Consistent marginals for the spin-(1, ½) XXZ comb with a field along x

Each cell n ∈ ℤ has spins aₙ and bₙ of lengths 1 and ½ (ħ = 1), and

H = Σₙ [aˣₙaˣₙ₊₁ + aʸₙaʸₙ₊₁ + 3 (aᶻₙaᶻₙ₊₁ + aᶻₙbᶻₙ) + aˣₙbˣₙ + aʸₙbʸₙ − aˣₙ − bˣₙ].

Bound the ground-state energy per cell, e, by requiring a cluster's density matrix to look translation invariant.

Gaps and percentages come from the printed, rounded numbers, unless stated otherwise.

On the consecutive sites a₁, b₁, a₂, sharing each term equally among its copies gives

K = aˣ₁aˣ₂ + aʸ₁aʸ₂ + 3 (aᶻ₁aᶻ₂ + aᶻ₁bᶻ₁) + aˣ₁bˣ₁ + aʸ₁bʸ₁ − (1/2) (aˣ₁ + aˣ₂) − bˣ₁,

whose translates add up to H. The lowest of the 18 levels of K is −5.0863. So e ≥ −5.0863 (bounds are verified and rounded outwards). Averaged over translations, the true state has the same reduced density matrix (marginal) on a₁ and a₂, and minimizing ⟨K⟩ under that condition raises the bound to −5.0023. To see what matters, each row below requires one more operator to have the same mean on all its copies in the cluster. Each was picked for its gain and simplicity, from up to 13 tried at that step.

operator | copies' means in the previous optimal density matrix | e ≥ | part of the full gain so far | lost if only this row is dropped (from unrounded values)
aˣₙ | −0.07, 0.26 | −5.0325 | 64% | 99%
(aᶻₙ)² | 0.911, 0.931 | −5.0046 | 97% | 25%
(aˣₙ)² | 0.537, 0.519 | −5.0023 | 100% | 3%

The multipliers of these conditions add terms that cancel between translates. Rounded, they give the certificate

K′ = aˣ₁aˣ₂ + aʸ₁aʸ₂ + 3 aᶻ₁aᶻ₂ + aˣ₁bˣ₁ + aʸ₁bʸ₁ + 3 aᶻ₁bᶻ₁ − 0.95 aˣ₁ − 0.05 aˣ₂ − bˣ₁ − 2.35 (aᶻ₁)² + 2.35 (aᶻ₂)² + 0.25 (aˣ₁)² − 0.25 (aˣ₂)².

The lowest of the 18 levels of K′ is −5.0027. So e ≥ −5.0027. The last row's −5.0023 uses the multipliers before rounding, in a separate certificate.

On a₁…a₃, equal shares give −4.8464, and equal marginals on a₁b₁a₂ and a₂b₂a₃ give −4.7638.

operator | copies' means in the previous optimal density matrix | e ≥ | part of the full gain so far | lost if only this row is dropped (from unrounded values)
aˣₙ | 0.11, −0.01, 0.24 | −4.8232 | 28% | 73%
(aᶻₙ)² | 0.962, 0.957, 0.977 | −4.8026 | 53% | 2%
aˣₙbˣₙ + aʸₙbʸₙ | −0.20, −0.08 | −4.7750 | 86% | 3%
bᶻₙaᶻₙ₊₁ | 0.447, 0.460 | −4.7732 | 89% | 7%
aᶻₙbᶻₙ | −0.467, −0.459 | −4.7683 | 95% | 3%
(aᶻₙ)²bˣₙ | 0.143, 0.140 | −4.7679 | 95% | 1%
bˣₙ(aᶻₙ₊₁)² | 0.134, 0.136 | −4.7674 | 96% | 0.6%

Rounded, the multipliers of these conditions give

K″ = 0.5 (aˣ₁aˣ₂ + aʸ₁aʸ₂) + 0.5 (aˣ₂aˣ₃ + aʸ₂aʸ₃) + 1.5 aᶻ₁aᶻ₂ + 1.5 aᶻ₂aᶻ₃ + 0.3 (aˣ₁bˣ₁ + aʸ₁bʸ₁) + 0.7 (aˣ₂bˣ₂ + aʸ₂bʸ₂) − 1.1 aᶻ₁bᶻ₁ + 4.1 aᶻ₂bᶻ₂ − 0.15 aˣ₁ − 0.8 aˣ₂ − 0.05 aˣ₃ − 0.5 bˣ₁ − 0.5 bˣ₂ + 0.65 (aᶻ₁)² − 1.05 (aᶻ₂)² + 0.4 (aᶻ₃)² − 1.95 bᶻ₁aᶻ₂ + 1.95 bᶻ₂aᶻ₃ + 0.75 (aᶻ₁)²bˣ₁ − 0.75 (aᶻ₂)²bˣ₂ − 0.5 bˣ₁(aᶻ₂)² + 0.5 bˣ₂(aᶻ₃)².

The lowest of the 108 levels of K″ is −4.7701. So e ≥ −4.7701. The last row's −4.7674 uses the multipliers before rounding, and the full −4.7638 uses all the conditions, in separate certificates.

Matrix-product states of bond dimension χ give e ≤ −4.7580 (χ = 2) and −4.7600 (χ = 4 to 32). The best product state found has −4.6193, so the correlation energy is about 0.1407. The table's three lower bounds impose no condition, equal means for the terms of H, and equal marginals. The gap from the third to −4.7600 is given relative to the correlation energy.

best cluster tried of each length | states | no condition | terms of H | marginals | gap | time
a₁b₁a₂ | 18 | −5.0863 | −5.0325 | −5.0023 | 172% | 0.3 s
a₁…b₂ | 36 | −4.917 | −4.917 | −4.917 | 112% | 0.02 s
a₁…a₃ | 108 | −4.8464 | −4.798 | −4.7638 | 2.7% | 0.1 s
a₁…b₃ | 216 | −4.815 | −4.792 | −4.7623 | 1.6% | 0.8 s

Hence −4.7623 ≤ e ≤ −4.7600. The lower bound comes from the marginals on a₁…b₃, by a separate certificate that is not printed. On a₁…b₃, operators outside H close 93% of the gap left at −4.792.

uncertified mean | optimum on 3 spins | on 6 | trial state
aˣₙaˣₙ₊₁ + aʸₙaʸₙ₊₁ | −0.605 | −0.168 | −0.164
aᶻₙaᶻₙ₊₁ | −0.906 | −0.954 | −0.956
aˣₙbˣₙ + aʸₙbʸₙ | −0.135 | −0.119 | −0.111
aᶻₙbᶻₙ | −0.420 | −0.467 | −0.467
aˣₙ | 0.083 | 0.078 | 0.079
bˣₙ | 0.199 | 0.133 | 0.137
(aᶻₙ)² | 0.920 | 0.974 | 0.975
(aˣₙ)² | 0.531 | 0.512 | 0.513

The optimum has entropy 0.10 bits on a₁b₁a₂ but 1.31 on a₁, a drop that no translation-invariant state can have. On a₁…b₃ the drop is 1.1 bits.

With coefficient g on O = aˣₙ + bˣₙ, equal marginals within a₁…a₃ and freshly optimized trial states with χ ≤ 16 give:

g | e ≥ | e ≤ | product state | gap | ⟨O⟩ at the optimum | in the trial state
−0.25 | −4.6624 | −4.6584 | −4.5075 | 2.7% | 0.054 | 0.054
−0.5 | −4.6828 | −4.6788 | −4.5301 | 2.7% | 0.108 | 0.109
−1 | −4.7638 | −4.7600 | −4.6193 | 2.7% | 0.216 | 0.216
−1.5 | −4.8992 | −4.8940 | −4.7651 | 4.0% | 0.324 | 0.319
−2 | −5.0853 | −5.0786 | −4.9642 | 5.9% | 0.420 | 0.418